Handy–Bessis bounds for the potential −0.4x⁶ on −2 < x < 2

A particle is held in −2 < x < 2 by hard walls, where ψ = 0. It has H = p² + V, with V = −0.4x⁶ and ħ = 2m = 1. Bound the lowest level, E₀.

Bounds, including derived ones, are rounded outwards (lower ones down, upper ones up). Widths and widening factors come from the printed numbers.

The lowest state has no node, so μₜ = ∫xᵗψ dx are the moments of a positive measure. For a test function h, (H − E)h = R with
  R = −h″ + (−0.4x⁶ − E)h.
At E = E₀, ∫Rψ dx = −σh(−2) − σh(2), where σ = |ψ′| at x = 2. Taking h = xᵗ for even t gives
  −0.4μₜ₊₆ − Eμₜ − t(t − 1)μₜ₋₂ + 2σ·2ᵗ = 0
With μ₀ = 1, in terms of E, μ₂, μ₄ and μ₆,
  σ = 0.5E + 0.2μ₆
  μ₈ = −5 + 10E − 2.5Eμ₂ + 4μ₆
  μ₁₀ = 40E − 30μ₂ − 2.5Eμ₄ + 16μ₆
  μ₁₂ = 160E − 75μ₄ + 64μ₆ − 2.5Eμ₆
  μ₁₄ = 652.5E − 25E² + 6.25E²μ₂ + 116μ₆ − 10Eμ₆

Their Hankel matrix must be positive, also when weighted by 4 − x². For instance,
  μ₄μ₈ − μ₆² = −5μ₄ + 10Eμ₄ − 2.5Eμ₂μ₄ + 4μ₄μ₆ − μ₆² ≥ 0
  μ₆μ₁₀ − μ₈² = −25 + 100E − 100E² − 25Eμ₂ + 50E²μ₂ + 40μ₆ − 40Eμ₆ − 6.25E²μ₂² − 30μ₂μ₆ + 20Eμ₂μ₆ − 2.5Eμ₄μ₆ ≥ 0
Where that fails, some h has R > 0 and is not negative at a wall, which the integral above forbids at E₀. At E = −1,
  h = −x⁶ + 2x⁴ + 4.7x² + 13.3
  h″ = −30x⁴ + 24x² + 9.4
  R = 0.4x¹² − 0.8x¹⁰ − 1.88x⁸ − 6.32x⁶ + 32x⁴ − 19.3x² + 3.9
R is positive for −2 < x < 2, with minimum 0.76 at x ≈ ±0.584. As h > 0 too, the local energy E + R/h exceeds E, and E₀ > −1 (Barta).
At E = −0.45,
  h = x¹² − 7x¹⁰ + 9.7x⁸ − 21x⁶ + 21x⁴ + 185x² + 857
  h″ = 132x¹⁰ − 630x⁸ + 543.2x⁶ − 630x⁴ + 252x² + 370
  R = −0.4x¹⁸ + 2.8x¹⁶ − 3.88x¹⁴ + 8.85x¹² − 143.55x¹⁰ + 560.365x⁸ − 895.45x⁶ + 639.45x⁴ − 168.75x² + 15.65
R is positive for −2 < x < 2, with minimum 1.2 at x ≈ ±0.456. Also h > 0, so E₀ > −0.45.
At E = 0.4,
  h = −x⁸ + 8x⁶ − 10x⁴ + 50x² − 294
  h″ = −56x⁶ + 240x⁴ − 120x² + 100
  R = 0.4x¹⁴ − 3.2x¹² + 4x¹⁰ − 19.6x⁸ + 170.4x⁶ − 236x⁴ + 100x² + 17.6
R is positive for −2 < x < 2, with minimum 18 at x = 0. Here h(2) = 2, and h changes sign just inside the walls. Kept only where h < 0, so that hR < 0, the test function is a trial state of energy below E, so E₀ < 0.4.
At E = −0.4,
  h = −x¹² + 7x¹⁰ − 10x⁸ + 19x⁶ − 16x⁴ − 165x² − 811.8
  h″ = −132x¹⁰ + 630x⁸ − 560x⁶ + 570x⁴ − 192x² − 330
  R = 0.4x¹⁸ − 2.8x¹⁶ + 4x¹⁴ − 8x¹² + 141.2x¹⁰ − 568x⁸ + 892.32x⁶ − 576.4x⁴ + 126x² + 5.28
R is positive for −2 < x < 2, with minimum 1.3 at x ≈ ±1.52. Here h(2) = 0.2, and h changes sign just inside the walls, so E₀ < −0.4.
The table has the best bounds found as more moments are used, each with an exactly checked h. Diagonalization guides the search for E. The interval's width is relative to the first excitation energy, E₁ − E₀ ≈ 0.603.

moments up to | largest parity block | E₀ | width | seconds
x⁶ | 2 | ≥ −25.67 | — | 0.05
x⁸ | 3 | ≥ −13.77 | — | 0.06
x¹⁰ | 3 | [−2.81, 0.61] | 5.7 | 0.06
x¹² | 4 | [−0.93, 0.55] | 2.5 | 0.06
x¹⁴ | 4 | [−0.92, 0.18] | 1.8 | 0.06
x¹⁶ | 5 | [−0.57, −0.26] | 0.51 | 0.06
x²⁰ | 6 | [−0.440, −0.407] | 0.055 | 0.08
x²⁴ | 7 | [−0.41956, −0.41891] | 0.0011 | 0.1
x²⁸ | 8 | [−0.419278, −0.41918] | 1.6×10⁻⁴ | 0.1
x³² | 9 | [−0.41923715, −0.41923653] | 1.0×10⁻⁶ | 0.1
x⁴⁰ | 11 | [−0.419236779, −0.419236777] | 3.3×10⁻⁹ | 0.2

With moments up to x²⁰: leaving out the matrix weighted by 4 − x² widens the interval to [−0.48, −0.407], by a factor of 2.2.

E₀ is concave in the coefficient of x⁶ in V, with slope ⟨x⁶⟩. The same method gives E₀ ≥ −0.44674037 at −0.405 and E₀ ≥ −0.39234488 at −0.395. The chords to E₀ ≤ −0.419236777 at −0.4 put ⟨x⁶⟩ in [5.37, 5.51], and diagonalization gives 5.44.

Let E* be the lowest level for odd states. With test functions x h, and now μₜ = ∫xᵗ x ψ dx and σ = x |ψ′| at x = 2,
  R = −h″ − 2x⁻¹h′ + (−0.4x⁶ − E)h
  −0.4μₜ₊₆ − Eμₜ − t(t + 1)μₜ₋₂ + 2σ·2ᵗ = 0
  σ = 0.5E + 0.2μ₆
  μ₈ = −15 + 10E − 2.5Eμ₂ + 4μ₆
  μ₁₀ = 40E − 50μ₂ − 2.5Eμ₄ + 16μ₆
At E = 0.1,
  h = x¹⁰ − 8x⁸ + 14.4x⁶ − 13x⁴ − 9x² + 346.5
  h′ = 10x⁹ − 64x⁷ + 86.4x⁵ − 52x³ − 18x
  h″ = 90x⁸ − 448x⁶ + 432x⁴ − 156x² − 18
  R = −0.4x¹⁶ + 3.2x¹⁴ − 5.76x¹² + 5.1x¹⁰ − 105.6x⁸ + 435.96x⁶ − 603.5x⁴ + 260.9x² + 19.35
R is positive for −2 < x < 2, with minimum 2.1 at x ≈ ±1.73. Also h > 0, so E* > 0.1.
At E = 0.24,
  h = −x¹⁰ + 8.6x⁸ − 21x⁶ + 33x⁴ − 18x² − 289.4
  h′ = −10x⁹ + 68.8x⁷ − 126x⁵ + 132x³ − 36x
  h″ = −90x⁸ + 481.6x⁶ − 630x⁴ + 396x² − 36
  R = 0.4x¹⁶ − 3.44x¹⁴ + 8.4x¹² − 12.96x¹⁰ + 115.136x⁸ − 498.4x⁶ + 874.08x⁴ − 655.68x² + 177.456
R is positive for −2 < x < 2, with minimum 1.5 at x ≈ ±1.47. Here h(2) = 0.2, and h changes sign just inside the walls, so E* < 0.24.
Moments up to x⁴⁰ put E* in [0.183687106, 0.183687108], and E* − E₀ in [0.602923883, 0.602923887].